Onsager's bound for 55 line charges in a round harmonic trap

55 classical line charges (or point vortices) move in a plane: 30 of kind A (charge q = 1, stiffness s = 1) and 25 of kind B (charge q = 1, stiffness s = 4). A pair at distance r has the energy −qq′ ln r, and the trap gives each particle qsρ²/2, where ρ is its distance from the centre. Enclose the lowest energy E₀.

Bounds are rounded outwards (lower ones down, upper ones up). Percentage gaps come from the printed bounds.

Onsager's idea is to smear each charge over a disc of radius a. By Newton's theorem that can only lower the repulsions, and it adds the self-energy q²(1/8 − ½ ln a). The result is a charged fluid, whose energy is convex in its density, so it can't lie below the fluid's equilibrium.

The fluid. A layer that encloses the charge y balances at ρ² = y/s, and adds (y/2)(1 − ln(y/s)) per unit charge, whose integral is y²(3/8 − ¼ ln(y/s)). Stiffer kinds lie inside, with empty gaps between them.
kind | y | ρ | energy
B | 0 to 25 | 0 to 2.5 | −51.9659
A | 25 to 55 | 5 to 7.416 | −1627.5964
The total is −1679.5623.

Smearing also raises a particle's trap energy by (1/4)qsa². The two costs are least at a² = q/s, when the disc has the fluid's density, and then total q²(3/8 − ½ ln a). The table uses the unrounded a.
kind | a | cost each | cost in all
A | 1 | 0.375 | 11.2500
B | 0.5 | 0.721574 | 18.0394
Subtracting 29.2894 gives E₀ ≥ −1708.852.

The best of 300 numerical descents gives −1708.852 ≤ E₀ ≤ −1707.904. Its particles lie at these ρ:
kind | fluid | crystal | 2a | median distance to the nearest particle of any kind
A | 5.00–7.42 | 15 at 5.76–5.77, 15 at 6.76 | 2.00 | 1.64
B | 0.00–2.50 | 3 at 0.52, 8 at 1.20–1.35, 14 at 2.05–2.13 | 1.00 | 0.86

Overlapping discs account for 11.1% of the gap (uncertified, from unrounded values): 30 AA pairs within 2.00, the closest at 1.64 (8.7%) and 40 BB pairs within 1.00, the closest at 0.83 (2.4%). The rest is the smeared crystal's energy above the fluid's. Relative to Σq² = 55, the gap is 1.7%. Other shapes, each at its best size, do no better:
smearing | lower bound | gap
hollow rings | −1711.51 | 6.6%
Gaussian clouds | −1709.92 | 3.7%
discs of one radius, 0.65 | −1712.02 | 7.5%